How few T2′ squares a good lower bound needs

Example 1: arsine, in cc-pVDZ

Arsine (AsH₃, SMILES [AsH3]). Its nuclei are fixed at these points, in Å:
As 0 0.073 0
H2 −0.607 −0.802 −1.051
H3 1.213 −0.802 0
H4 −0.607 −0.802 1.051
We keep 8 electrons in 28 localized RHF/cc-pVDZ orbitals, and freeze 28 core electrons. Filled in Hartree–Fock: 1 = sp(As), 2 = σ(As–H2), 3 = σ(As–H3), 4 = σ(As–H4). Empty: 5 = σ*(As–H2), 6 = σ*(As–H3), 7 = σ*(As–H4). Outer (empty, and beyond the valence shells): 8–16 = s, px, py, pz, dxy, dyz, dz², dxz, dx²−y² on As; 17–20 = s, px, py, pz on H2; 21–24 = s, px, py, pz on H3; 25–28 = s, px, py, pz on H4.

H is the Hamiltonian in these orbitals, defined by its integrals rounded to doubles, and E₀ is its lowest singlet energy, in this finite basis and not the continuum. Energies are in millihartree, measured from the Hartree–Fock energy, rounded to −2235.89658 hartree. Hartree–Fock means the solution that our iterations reach, which need not be the lowest. Bounds are proved, rounding errors included, and other numbers are only computed. The bounds are rounded outwards, and the windows between them come from the printed numbers, as do percentages. A solve can stop short of its optimum, usually by under 0.1 millihartree, so two solves of the same program can differ slightly.

A lower bound L comes from a semidefinite program that writes H − L as a sum of squares, plus terms that vanish at this electron number and spin. The P, Q and G conditions supply the squares O†O in which O is a sum of terms a_p a_q (P), of terms a†_p a†_q (Q), or of terms a†_p a_q and a constant (G). The T2′ condition supplies (C + u)†(C + u) + (C + v)(C + v)†, whose three-body parts cancel. Here C is a sum of cubic terms a†_p a_q a_r, and u and v are sums of single annihilators. We use the doublet part of T2′, in which C has spin ½ and is a sum of terms E_pq a_r, where E_pq = a†_p↑ a_q↑ + a†_p↓ a_q↓. The dual program minimizes the energy over one- and two-electron density matrices that give the vanishing terms a zero mean and no allowed square a negative one. No real state need have these relaxed density matrices. A square's mean is a quadratic form in its coefficients, so each condition says that this form's matrix has no negative eigenvalue. To write it, we normal-order the terms with respect to Hartree–Fock, and count distinct products of spin-orbital operators as orthonormal.

An upper bound comes from a trial state, for which we try two or more choices of orbitals and starting point, suggested by a rough solve with T2′, and keep the most promising. Apart from the bound, we compute the state's second-order perturbation correction, from a random sample of its terms if there are too many to sum.

A selected-CI trial state of about 1 million determinants in localized orbitals gives E₀ ≤ −155.6, and second-order perturbation theory would lower its energy by 0.45. P, Q and G give E₀ ≥ −186.1, so the window between the bounds is 30.5 wide.

With T2′ in full, E₀ ≥ −157.0, a window of 1.4. The certificate isn't unique, since a conserved quantity such as N̂ times an annihilator can be moved between C and u and v. We move all of those out of C, which makes its coefficients traceless. We count a doublet of squares as one, and call the sum of its squared coefficients its weight. The certificate then has 32 orthogonal T2′ squares that weigh over 1 millihartree, and their weights are 4000, 3900, 3900, 3200, 3000, 3000, 2700, 2700, 2600, 2000, 2000, 1900, 1300, 1300, 1300, 1200, 1100, 1100, 1100, 1000, 1000, 990, 650, 650, 650, 270, 240, 240, 6.0, 3.2, 2.7 and 1.6. That count can be set by how many squares our solver starts with (one for each orbital and four more), and need not be what the optimum requires.

A solver that stores the squares themselves pays for each one, so we now limit their number, and leave P, Q and G unlimited. The problem is no longer convex, so these bounds are proved but may not be the best at each rank. Each new square starts from a lowest eigenvector of the whole T2′ matrix at the present relaxed density matrices, and then all the squares are optimized again. We try the ranks 1 to 6, 8, 10 and 13, and stop early if we have 98.5% of the gain of T2′ in full. Eigenvalues are in thousandths. We rotate the squares among themselves so that their u and v are concentrated on few orbitals, and show their largest coefficients, in √hartree, for annihilators of spin up and with the doublet's whole weight. We show them up to rank 6, and at the last rank. E(p,q) is E_pq.

Rank 1. The lowest eigenvalues beforehand are −22.8, −20.3, −20.3, −14.5 and −13.9.
Square 1 weighs 5600: v = 0.48 a1 + 0.42 a3 + 0.42 a4 + 0.42 a2 + …, C = −0.21 E(2,2) a2 − 0.21 E(4,4) a4 − 0.21 E(3,3) a3 + …
This gives E₀ ≥ −174.5, a window of 18.9, and gains 11.6.

Rank 2. The lowest eigenvalues beforehand are −12.7, −12.7, −11.3, −8.1 and −8.1.
Square 1 weighs 5200: v = 0.40 a1 + 0.38 a2 + 0.34 a4 + …, C = −0.38 E(4,4) a4 − 0.33 E(2,2) a2 − 0.22 E(1,1) a1 + …
Square 2 weighs 3500 and is led by σ(As–H3): v = 0.75 a3 + 0.34 a1 + 0.17 a4 + …, u = 0.30 a14 − 0.17 a10 + …, C = −0.19 E(24,3) a24 − 0.19 E(23,3) a23 − 0.13 E(22,3) a22 + …
This gives E₀ ≥ −169.1, a window of 13.5, and gains 5.4.

Rank 3. The lowest eigenvalues beforehand are −9.2, −8.9, −6.4, −4.9 and −4.5.
Square 1 weighs 3400 and is led by σ(As–H3): v = 0.88 a3 + 0.26 a1 + …, u = 0.30 a14 + …, C = −0.19 E(24,3) a24 − 0.19 E(23,3) a23 − 0.14 E(22,3) a22 + …
Square 2 weighs 3300 and is led by σ(As–H2): v = 0.85 a2 + 0.33 a1 + …, u = 0.31 a16 + 0.28 a14 + …, C = −0.20 E(18,2) a18 − 0.17 E(19,2) a19 − 0.17 E(20,2) a20 + …
Square 3 weighs 3000 and is led by σ(As–H4): v = 0.83 a4 + 0.36 a1 + …, u = −0.18 a12 + …, C = −0.18 E(27,4) a27 − 0.16 E(26,4) a26 + 0.10 E(27,7) a27 + …
This gives E₀ ≥ −164.7, a window of 9.1, and gains 4.4.

Rank 4. The lowest eigenvalues beforehand are −7.7, −2.4, −2.1, −2.0 and −1.8.
Square 1 weighs 3300 and is led by σ(As–H3): v = 0.93 a3 + …, u = 0.40 a14 + 0.30 a12 − 0.26 a10 − 0.21 a6 + …, C = −0.20 E(23,3) a23 − 0.19 E(24,3) a24 − 0.17 E(22,3) a22 + …
Square 2 weighs 3300 and is led by σ(As–H2): v = 0.94 a2 + …, u = 0.53 a16 + 0.41 a14 − 0.30 a12 + …, C = −0.21 E(18,2) a18 − 0.19 E(19,2) a19 − 0.19 E(20,2) a20 + …
Square 3 weighs 3200 and is led by σ(As–H4): v = 0.93 a4 + …, u = −0.57 a12 + 0.37 a15 + …, C = −0.19 E(27,4) a27 − 0.17 E(26,4) a26 − 0.17 E(28,4) a28 + …
Square 4 weighs 2500 and is led by sp(As): v = 0.80 a1 + …, u = 0.40 a16 + 0.36 a15 − 0.34 a13 − 0.26 a14 + …, C = −0.08 E(15,1) a15 − 0.07 E(19,19) a5 − 0.07 E(27,27) a7 + …
This gives E₀ ≥ −161.1, a window of 5.5, and gains 3.6.

Rank 5. The lowest eigenvalues beforehand are −1.4, −1.2, −0.9, −0.8 and −0.8.
Square 1 weighs 3300 and is led by σ(As–H3): v = 0.92 a3 + …, u = 0.49 a14 + 0.39 a12 − 0.24 a10 − 0.23 a6 + …, C = −0.20 E(23,3) a23 − 0.19 E(24,3) a24 − 0.17 E(22,3) a22 + …
Square 2 weighs 3200 and is led by σ(As–H2): v = 0.93 a2 + …, u = 0.49 a16 + 0.47 a14 − 0.31 a12 + …, C = −0.21 E(18,2) a18 − 0.20 E(20,2) a20 − 0.19 E(19,2) a19 + …
Square 3 weighs 3200 and is led by σ(As–H4): v = 0.92 a4 + …, u = −0.59 a12 + 0.39 a15 + …, C = −0.20 E(27,4) a27 − 0.18 E(26,4) a26 − 0.18 E(28,4) a28 + …
Square 4 weighs 2400 and is led by sp(As): v = 0.77 a1 + …, u = 0.58 a16 − 0.37 a14 + 0.22 a15 − 0.16 a10 + …, C = −0.07 E(19,19) a5 − 0.07 E(27,27) a7 − 0.06 E(15,1) a15 + …
Square 5 weighs 1200 and is led by outer dyz(As): v = −0.20 a1 + …, u = 0.73 a13 − 0.41 a15 + 0.20 a16 − 0.18 a14 + …, C = 0.03 E(26,26) a4 − 0.03 E(23,3) a23 + 0.03 E(22,22) a3 + …
This gives E₀ ≥ −160.5, a window of 4.9, and gains 0.6.

Rank 6. The lowest eigenvalues beforehand are −1.3, −0.9, −0.8, −0.7 and −0.7.
Square 1 weighs 3200 and is led by σ(As–H3): v = 0.88 a3 + …, u = −0.34 a10 + 0.33 a14 + 0.30 a12 − 0.27 a6 + …, C = −0.20 E(23,3) a23 − 0.19 E(24,3) a24 − 0.17 E(22,3) a22 + …
Square 2 weighs 2800 and is led by outer dxy(As): v = −0.63 a4 − 0.34 a2 + 0.19 a3 + …, u = 0.86 a12 + 0.24 a9 + …, C = 0.17 E(27,4) a27 + 0.16 E(28,4) a28 + 0.14 E(26,4) a26 + …
Square 3 weighs 2600 and is led by outer dz²(As): v = 0.69 a2 − 0.25 a1 + 0.22 a3 + …, u = 0.79 a14 + 0.16 a5 + …, C = −0.16 E(20,2) a20 − 0.16 E(18,2) a18 − 0.15 E(19,2) a19 + …
Square 4 weighs 2400 and is led by outer dx²−y²(As): v = 0.66 a1 + 0.48 a2 + …, u = 0.83 a16 + …, C = −0.11 E(18,2) a18 − 0.08 E(19,2) a19 + 0.08 E(19,19) a2 + …
Square 5 weighs 2000 and is led by outer dxz(As): v = 0.52 a4 + 0.23 a1 + …, u = 0.87 a15 + 0.18 a11 + …, C = −0.13 E(26,4) a26 − 0.10 E(28,4) a28 − 0.10 E(27,4) a27 + …
Square 6 weighs 1900 and is led by outer dyz(As): v = 0.36 a4 − 0.26 a1 − 0.21 a2 + …, u = 0.99 a13 + 0.21 a11 + …, C = 0.07 E(28,28) a7 + 0.07 E(27,27) a7 + 0.06 E(28,7) a28 + …
This gives E₀ ≥ −159.8, a window of 4.2, and gains 0.7.

Rank 8. The lowest eigenvalues beforehand are −0.87, −0.82, −0.71, −0.66 and −0.62.
This gives E₀ ≥ −159.2, a window of 3.6, and gains 0.6.

Rank 10. The lowest eigenvalues beforehand are −0.63, −0.59, −0.55, −0.48 and −0.40.
This gives E₀ ≥ −158.7, a window of 3.1, and gains 0.5.

Rank 13. The lowest eigenvalues beforehand are −0.50, −0.42, −0.36, −0.32 and −0.30.
Square 1 weighs 2600 and is led by σ(As–H2): v = 0.95 a2 + …, u = −0.27 a18 + 0.23 a17 + …, C = −0.23 E(18,2) a18 − 0.22 E(20,2) a20 − 0.20 E(19,2) a19 + …
Square 2 weighs 2400 and is led by σ(As–H4): v = 0.94 a4 + …, u = −0.21 a26 + …, C = −0.21 E(27,4) a27 − 0.20 E(28,4) a28 − 0.20 E(26,4) a26 + …
Square 3 weighs 2400 and is led by σ(As–H3): v = 0.94 a3 + …, C = −0.22 E(24,3) a24 − 0.21 E(23,3) a23 − 0.19 E(22,3) a22 + …
Square 4 weighs 1800 and is led by outer dxy(As): u = 1.18 a12 + …, C = 0.07 E(24,24) a3 + 0.06 E(28,4) a28 − 0.05 E(28,28) a4 + …
Square 5 weighs 1800 and is led by outer dyz(As): u = 1.19 a13 + …, C = 0.05 E(26,26) a4 − 0.04 E(18,18) a2 + 0.03 E(24,23) a1 + …
Square 6 weighs 1500 and is led by sp(As): v = 0.78 a1 + …, C = −0.08 E(19,19) a5 − 0.07 E(22,22) a3 − 0.07 E(23,23) a6 + …
Square 7 weighs 1500 and is led by outer py(As): u = 0.56 a10 + 0.38 a22 + 0.32 a28 + 0.32 a5 + 0.32 a7 + …, C = −0.05 E(22,22) a3 + 0.05 E(23,3) a23 − 0.04 E(24,24) a3 + …
Square 8 weighs 1500 and is led by outer dz²(As): u = 1.05 a14 + …, C = −0.05 E(20,2) a20 + 0.05 E(22,22) a3 + 0.05 E(23,23) a3 + …
Square 9 weighs 1500 and is led by outer dxz(As): u = 1.07 a15 + …, C = 0.07 E(27,27) a4 − 0.05 E(26,4) a26 − 0.04 E(19,19) a2 + …
Square 10 weighs 1400 and is led by outer dx²−y²(As): u = 1.01 a16 + …, C = 0.05 E(19,19) a2 − 0.05 E(19,2) a19 − 0.04 E(1,1) a1 + …
Square 11 weighs 1300 and is led by outer px(As): u = 0.85 a9 − 0.32 a22 + 0.25 a23 + 0.20 a28 − 0.20 a21 + …, C = −0.03 E(23,23) a6 − 0.03 E(21,23) a3 + 0.03 E(23,23) a3 + …
Square 12 weighs 1200 and is led by outer pz(As): u = 0.84 a11 + 0.25 a27 − 0.23 a19 + 0.20 a26 − 0.18 a7 + …, C = −0.06 E(18,2) a18 − 0.05 E(20,2) a20 − 0.04 E(19,2) a19 + …
Square 13 weighs 940 and is led by outer s(As): u = 0.76 a8 + 0.21 a10 + 0.21 a23 + 0.20 a27 − 0.20 a22 + …, C = −0.05 E(23,3) a23 − 0.03 E(1,1) a1 + 0.02 E(23,23) a3 + …
This gives E₀ ≥ −158.1, a window of 2.5, and gains 0.6.

Of the 29.1 that T2′ can gain, rank 1 gets 40%, rank 3 gets 74% and rank 6 gets 90%.

Example 2: the methyl anion with its C–H2, C–H3 and C–H4 bonds stretched to 1.60 Å, in cc-pVDZ

The definitions and methods carry over from above, with every symbol now referring to this example.

The methyl anion (CH₃⁻, SMILES [CH3-]), with its C–H2, C–H3 and C–H4 bonds stretched from 1.15 to 1.60 Å. Its nuclei are fixed at these points, in Å:
C 0 0.237 0
H2 −0.717 −0.473 −1.242
H3 1.434 −0.473 0
H4 −0.717 −0.473 1.242
We keep 8 electrons in 28 localized RHF/cc-pVDZ orbitals, and freeze 2 core electrons. Filled in Hartree–Fock: 1 = s(C), 2 = σ(C–H2), 3 = σ(C–H3), 4 = σ(C–H4). Empty: 5 = σ*(C–H2), 6 = σ*(C–H3), 7 = σ*(C–H4). Outer (empty, and beyond the valence shells): 8–16 = s, px, py, pz, dxy, dyz, dz², dxz, dx²−y² on C; 17–20 = s, px, py, pz on H2; 21–24 = s, px, py, pz on H3; 25–28 = s, px, py, pz on H4.

Energies are in millihartree, measured from the Hartree–Fock energy, rounded to −39.33010 hartree.

A selected-CI trial state of about 500,000 determinants in localized orbitals gives E₀ ≤ −217.5, and second-order perturbation theory would lower its energy by 0.85. P, Q and G give E₀ ≥ −259.1, so the window between the bounds is 41.6 wide.

With T2′ in full, E₀ ≥ −220.3, a window of 2.8. The certificate then has 32 orthogonal T2′ squares that weigh over 1 millihartree, and their weights are 4100, 4100, 3500, 3200, 3200, 3200, 2800, 2800, 2600, 2400, 2400, 2400, 2200, 2200, 2000, 1600, 1600, 1400, 1300, 1200, 1200, 1100, 850, 850, 640, 340, 340, 190, 34, 28, 19 and 11.

Rank 1. The lowest eigenvalues beforehand are −34.7, −29.4, −29.4, −22.6 and −22.6.
Square 1 weighs 3300 and is led by outer dx²−y²(C): v = 0.60 a1 + 0.33 a2 + 0.33 a4 + 0.33 a3 + …, u = 0.61 a16 + …, C = −0.11 E(14,14) a14 + 0.10 E(16,13) a13 − 0.10 E(12,15) a13 + …
This gives E₀ ≥ −245.7, a window of 28.2, and gains 13.4.

Rank 2. The lowest eigenvalues beforehand are −24.2, −24.2, −15.6, −15.6 and −15.2.
Square 1 weighs 4200: v = 0.61 a1 + 0.40 a2 + 0.34 a3 + 0.27 a4 + …, u = 0.62 a16 + …, C = −0.15 E(24,3) a24 − 0.11 E(18,2) a18 − 0.11 E(26,4) a26 + …
Square 2 weighs 3800: v = 0.55 a4 + …, u = 0.25 a15 + 0.16 a7 + 0.12 a16 + …, C = 0.16 E(3,3) a3 + 0.14 E(15,14) a3 + 0.14 E(8,1) a15 + …
This gives E₀ ≥ −239.6, a window of 22.1, and gains 6.1.

Rank 3. The lowest eigenvalues beforehand are −18.9, −14.5, −12.2, −10.3 and −9.3.
Square 1 weighs 3800 and is led by outer dx²−y²(C): v = 0.57 a1 + 0.49 a2 + 0.46 a4 + 0.31 a3 + …, u = 0.94 a16 + …, C = −0.11 E(18,2) a18 − 0.09 E(26,4) a26 − 0.09 E(19,2) a19 + …
Square 2 weighs 3300 and is led by outer dyz(C): v = 0.47 a4 − 0.42 a2 + …, u = 0.62 a13 + 0.41 a15 + 0.14 a11 + …, C = 0.11 E(15,14) a3 − 0.10 E(14,15) a3 + 0.10 E(8,1) a15 + …
Square 3 weighs 3200 and is led by outer dxy(C): v = 0.61 a3 − 0.20 a2 + …, u = 0.93 a12 + …, C = 0.14 E(23,6) a23 − 0.13 E(23,3) a23 + 0.10 E(3,3) a6 + …
This gives E₀ ≥ −233.6, a window of 16.1, and gains 6.0.

Rank 4. The lowest eigenvalues beforehand are −13.8, −6.7, −6.0, −3.9 and −3.2.
Square 1 weighs 3900 and is led by outer dx²−y²(C): v = 0.62 a1 + 0.45 a4 + 0.44 a2 + 0.38 a3 + …, u = 1.08 a16 + …, C = −0.10 E(26,4) a26 − 0.10 E(18,2) a18 − 0.09 E(28,4) a28 + …
Square 2 weighs 3300 and is led by outer dxy(C): v = 0.48 a3 − 0.33 a2 − 0.24 a4 + …, u = 1.05 a12 − 0.32 a14 + …, C = −0.12 E(23,3) a23 + 0.11 E(23,6) a23 − 0.10 E(24,3) a24 + …
Square 3 weighs 3000 and is led by outer dyz(C): v = 0.47 a4 − 0.33 a2 + …, u = 1.04 a13 + …, C = 0.09 E(26,26) a4 + 0.08 E(4,4) a7 − 0.08 E(4,7) a7 + …
Square 4 weighs 3000 and is led by outer dxz(C): v = −0.36 a3 − 0.33 a2 + 0.25 a1 + …, u = 0.92 a15 − 0.42 a14 + …, C = 0.09 E(14,15) a1 − 0.09 E(18,18) a2 + 0.08 E(22,3) a22 + …
This gives E₀ ≥ −229.9, a window of 12.4, and gains 3.7.

Rank 5. The lowest eigenvalues beforehand are −4.9, −4.3, −2.7, −2.4 and −2.3.
Square 1 weighs 3700 and is led by outer dx²−y²(C): v = 0.64 a1 + 0.47 a2 + 0.42 a4 + 0.27 a3 + …, u = 1.18 a16 + …, C = 0.08 E(18,5) a18 − 0.08 E(18,2) a18 − 0.07 E(28,4) a28 + …
Square 2 weighs 3200 and is led by outer dxy(C): v = 0.50 a3 − 0.27 a2 − 0.25 a4 + …, u = 1.14 a12 + …, C = −0.13 E(23,3) a23 + 0.12 E(24,6) a24 − 0.11 E(24,3) a24 + …
Square 3 weighs 3100 and is led by outer dz²(C): v = 0.42 a3 + …, u = 1.26 a14 + …, C = −0.11 E(22,3) a22 − 0.10 E(23,3) a23 + 0.10 E(24,6) a24 + …
Square 4 weighs 3000 and is led by outer dyz(C): v = 0.43 a4 − 0.30 a2 + …, u = 1.23 a13 + …, C = −0.11 E(27,4) a27 + 0.10 E(26,26) a4 − 0.09 E(26,4) a26 + …
Square 5 weighs 2900 and is led by outer dxz(C): v = −0.33 a2 + 0.27 a4 + …, u = 1.30 a15 + …, C = −0.07 E(18,18) a2 − 0.06 E(19,19) a2 + 0.06 E(19,2) a19 + …
This gives E₀ ≥ −228.1, a window of 10.6, and gains 1.8.

Rank 6. The lowest eigenvalues beforehand are −5.7, −5.4, −3.2, −2.7 and −2.6.
Square 1 weighs 3600 and is led by outer dx²−y²(C): v = 0.63 a1 + 0.38 a2 + 0.37 a4 + …, u = 1.29 a16 + …, C = 0.07 E(18,5) a18 + 0.06 E(26,7) a26 − 0.06 E(13,1) a13 + …
Square 2 weighs 3200 and is led by outer dyz(C): v = 0.41 a4 − 0.32 a2 + …, u = 1.28 a13 + …, C = −0.13 E(27,4) a27 − 0.12 E(26,4) a26 + 0.11 E(18,2) a18 + …
Square 3 weighs 3200 and is led by outer dz²(C): v = 0.54 a3 + …, u = 1.31 a14 + …, C = 0.13 E(24,6) a24 − 0.12 E(23,3) a23 + 0.10 E(23,6) a23 + …
Square 4 weighs 3100 and is led by outer dxy(C): v = 0.44 a3 + …, u = 1.30 a12 + …, C = −0.14 E(24,3) a24 − 0.12 E(23,3) a23 + 0.11 E(24,6) a24 + …
Square 5 weighs 2900 and is led by outer dxz(C): v = −0.33 a2 + 0.28 a4 + …, u = 1.35 a15 + …, C = −0.07 E(19,5) a19 + 0.06 E(26,26) a7 + 0.05 E(19,2) a19 + …
Square 6 weighs 2700: v = −0.37 a2 − 0.31 a4 + 0.17 a1 + …, u = 0.40 a9 − 0.17 a6 + …, C = 0.16 E(19,2) a19 + 0.13 E(20,2) a20 + 0.12 E(28,4) a28 + …
This gives E₀ ≥ −226.8, a window of 9.3, and gains 1.3.

Rank 8. The lowest eigenvalues beforehand are −4.8, −3.8, −2.2, −2.0 and −2.0.
This gives E₀ ≥ −224.5, a window of 7.0, and gains 2.3.

Rank 10. The lowest eigenvalues beforehand are −3.0, −2.7, −1.7, −1.7 and −1.1.
This gives E₀ ≥ −223.3, a window of 5.8, and gains 1.2.

Rank 13. The lowest eigenvalues beforehand are −2.2, −1.6, −1.5, −1.3 and −0.9.
Square 1 weighs 2800 and is led by outer dxz(C): u = 1.59 a15 + …, C = −0.04 E(24,22) a3 − 0.04 E(24,21) a3 + 0.03 E(22,21) a24 + …
Square 2 weighs 2800 and is led by outer dz²(C): u = 1.58 a14 + …, C = −0.04 E(19,17) a2 − 0.04 E(27,25) a4 − 0.03 E(20,20) a20 + …
Square 3 weighs 2800 and is led by outer dyz(C): u = 1.59 a13 + …, C = 0.04 E(18,2) a18 + 0.04 E(22,24) a6 + 0.03 E(26,26) a4 + …
Square 4 weighs 2800 and is led by outer dxy(C): u = 1.59 a12 + …, C = 0.04 E(22,22) a3 + 0.04 E(20,20) a5 + 0.04 E(22,6) a23 + …
Square 5 weighs 2700 and is led by outer dx²−y²(C): u = 1.57 a16 + …, C = 0.06 E(22,22) a3 − 0.04 E(1,1) a1 + 0.04 E(19,19) a2 + …
Square 6 weighs 2300 and is led by σ(C–H2): v = 0.68 a2 + …, u = 0.34 a5 + 0.20 a17 + …, C = −0.28 E(19,2) a19 − 0.23 E(18,2) a18 − 0.20 E(20,2) a20 + …
Square 7 weighs 2300 and is led by outer s(C): u = 1.23 a8 + …, C = −0.14 E(27,4) a27 − 0.10 E(23,3) a23 − 0.08 E(26,4) a26 + …
Square 8 weighs 2300 and is led by σ(C–H3): v = 0.66 a3 + …, u = 0.36 a6 + 0.20 a21 + …, C = −0.26 E(23,3) a23 − 0.26 E(24,3) a24 + 0.20 E(24,6) a24 + …
Square 9 weighs 2100 and is led by σ(C–H4): v = 0.61 a4 + …, u = 0.39 a7 + 0.24 a25 + …, C = −0.23 E(27,4) a27 − 0.19 E(26,4) a26 − 0.18 E(28,4) a28 + …
Square 10 weighs 2100 and is led by outer px(C): v = 0.29 a3 + …, u = 0.98 a9 − 0.22 a22 + …, C = −0.09 E(23,3) a23 + 0.09 E(21,21) a6 − 0.08 E(24,3) a24 + …
Square 11 weighs 2000 and is led by outer pz(C): v = 0.30 a4 − 0.20 a2 + …, u = 0.98 a11 + …, C = −0.10 E(27,4) a27 − 0.10 E(26,4) a26 + 0.09 E(19,2) a19 + …
Square 12 weighs 1800 and is led by outer py(C): u = 0.99 a10 + …, C = 0.07 E(28,4) a28 + 0.06 E(26,4) a26 − 0.06 E(28,28) a4 + …
Square 13 weighs 1700 and is led by s(C): v = 0.66 a1 + 0.14 a4 + …, u = −0.16 a17 − 0.16 a25 − 0.16 a21 + …, C = −0.08 E(28,28) a7 − 0.08 E(20,20) a5 − 0.08 E(19,19) a5 + …
This gives E₀ ≥ −221.5, a window of 4.0, and gains 1.8.

Of the 38.8 that T2′ can gain, rank 1 gets 35%, rank 4 gets 75% and rank 10 gets 92%.